Resonant atoms and molecules on the breathing kagome lattice at filling 2

Each site of the infinite breathing kagome lattice (up and down triangles share corners) holds any number of atoms a and molecules b, with n = n_a + 2n_b. A site has 2 up bonds and 2 down bonds.
H = −Σ_up K_ij − 2 Σ_down K_ij + Σ u_i, with K_ij = a_i†a_j + ½b_i†b_j + h.c. and u = 30n(n − 1) − 30n_b − 15(b†a² + h.c.).
Bound e, the lowest energy per site at mean density ⟨n⟩ = 2.

Bounds and percentage ranges are rounded outwards (lower ends down, upper ends up). Gaps and other percentages come from the printed numbers.

Anderson's bound writes H as a sum of overlapping cluster Hamiltonians h, each at least its lowest level. A chemical potential handles the density: replacing u by v = u − 23n shifts e by −46. Each h conserves N = Σ n, so small N can be diagonalized (levels at or near the minimum are rounded down, to certified floors). For the tail of large N, h is bounded by a sum of one-site floors, since ±K_ij ≤ n_i + n_j, and b†a² + h.c. ≤ 4n_b + ¼n_a(n_a − 1) gives u ≥ −(285/4)n + (105/4)n².
An up bond has h = −K₁₂ + (1/6)(v₁ + v₂). For N = 0…6 the lowest levels are 0, −4.833, −8.167, −8.975, −9.0986, 3.359, 17.873. For whole n the floor is 4.375n² − (401/24)n ≥ 14n − 317/6 on each end, so h ≥ 14N − 317/3, which is at least −7.6667 from N = 7 on.
A down bond has 2 times the h of an up bond.
So e ≥ 46 − 9.0986 − 18.1972 ≥ 18.704.

For the star of bonds around a site, let h be 0.48u − 20.8n at the centre, plus the mean of 0.2u − 3.9n − K over its 2 up neighbours, plus the mean of 0.32u − 6.4n − 2K over its 2 down neighbours. For N = 0…13 the lowest levels are 0, −20.939, −32.611, −35.951, −39.101, −41.091, −43.027, −43.19, −43.278, −43.314, −43.3197, −34.698, −26.013, −13.548, and none is below −0.996 from there to N = 19. For whole n the floor is 12.6n² − 58n ≥ 20n − 120.6 on the centre, 2.625n² − 9.575n ≥ 20n − 82.95 on each of 2 tips and 4.2n² − 15.6n ≥ 20n − 75.2 on each of 2 tips, so h ≥ 20N − 436.9, which is at least −36.9 from N = 20 on. The stars add up to H with u replaced by u − 31.1n, so e ≥ 62.2 − 43.3197 ≥ 18.880.

Trial states bound e from above. The best Gutzwiller product of one-site states that was found has n = 2. On-site energy 19.0192 and hopping 0 give e ≤ 19.020. Products of clusters of 2 sites, holding 1/6 of the up bonds and 1/3 of the down bonds, give 18.995. Those of 3 sites, holding all the down bonds, give 18.950. A pair gas starts from n = 2 everywhere, each site in its lowest state, with energy 19.019. Exciting a bond to the normalized first-order correction to its two sites costs Δ = 98.70, with matrix element τ = 1.278 and 2.555 on up and down bonds. Let ψ be the square root of a distribution that excites disjoint bonds with weight y² each, y = 0.013 and 0.026. As ψ ≥ 0 and no off-diagonal element of H is positive, other hops can be dropped, and a bond that is excited with probability w adds at most w(Δ − 2τ/y). The monomer–dimer recursion gives w ≥ 0.0001684 and 0.0006741. With 1 and 1 bonds per site that adds at most −0.082, so e ≤ 18.937.

In the table, a cluster's bonds first have equal weights within a class, each with its share of its ends. Then each u, n and bond gets its own weight. The chemical potential is optimized for every entry. Sectors up to the listed N are certified one by one, on symmetric states, which hold the lowest level by Perron–Frobenius. A star's rim is the bonds among its tips. An asterisk means that the tail's floor is reached, so a higher N could do better. Gaps from the reweighted bounds to 18.937 are relative to T = 0.166, the size of the retained hopping energy in the pair gas.
clusters | sites | N ≤ | states in the largest sector | e ≥ (equal) | e ≥ (reweighted) | gap | seconds
bonds | 2, 2 | 18 | 195 | 18.704 | 18.704 | 140% | 0.4
pairs of adjacent bonds of one class | 3, 3 | 14 | 1124 | 18.810 | 18.847* | 54% | 1
triangles | 3, 3 | 11 | 164 | 18.856 | 18.856 | 49% | 0.2
stars | 5 | 18 | 97298 | 18.582* | 18.880* | 34% | 62
stars with their rims | 5 | 18 | 97298 | 18.884 | 18.902* | 21% | 63

For the stars with their rims, leaving the weights of n, of u or of the bonds unoptimized gives 18.891, 18.895 or 18.891. With all weights free, also making equivalent sites agree on every P(n) up to n = 5 gives 18.916. Thus 18.916 ≤ e ≤ 18.937, and the Gutzwiller bound is too high by 50% to 63% of T.

With the hopping scaled by s, using reweighted triangles (the Gutzwiller bound stays at 19.02):
s | e ≥
1/4 | 19.009
1/2 | 18.980
3/4 | 18.930
5/4 | 18.757
3/2 | 18.629
2 | 18.272
As e is concave in s, the true hopping energy at s = 1 is at least (18.629 − 18.937)/0.5 = −0.616 and at most (18.937 − 19.009)/0.75 = −0.096.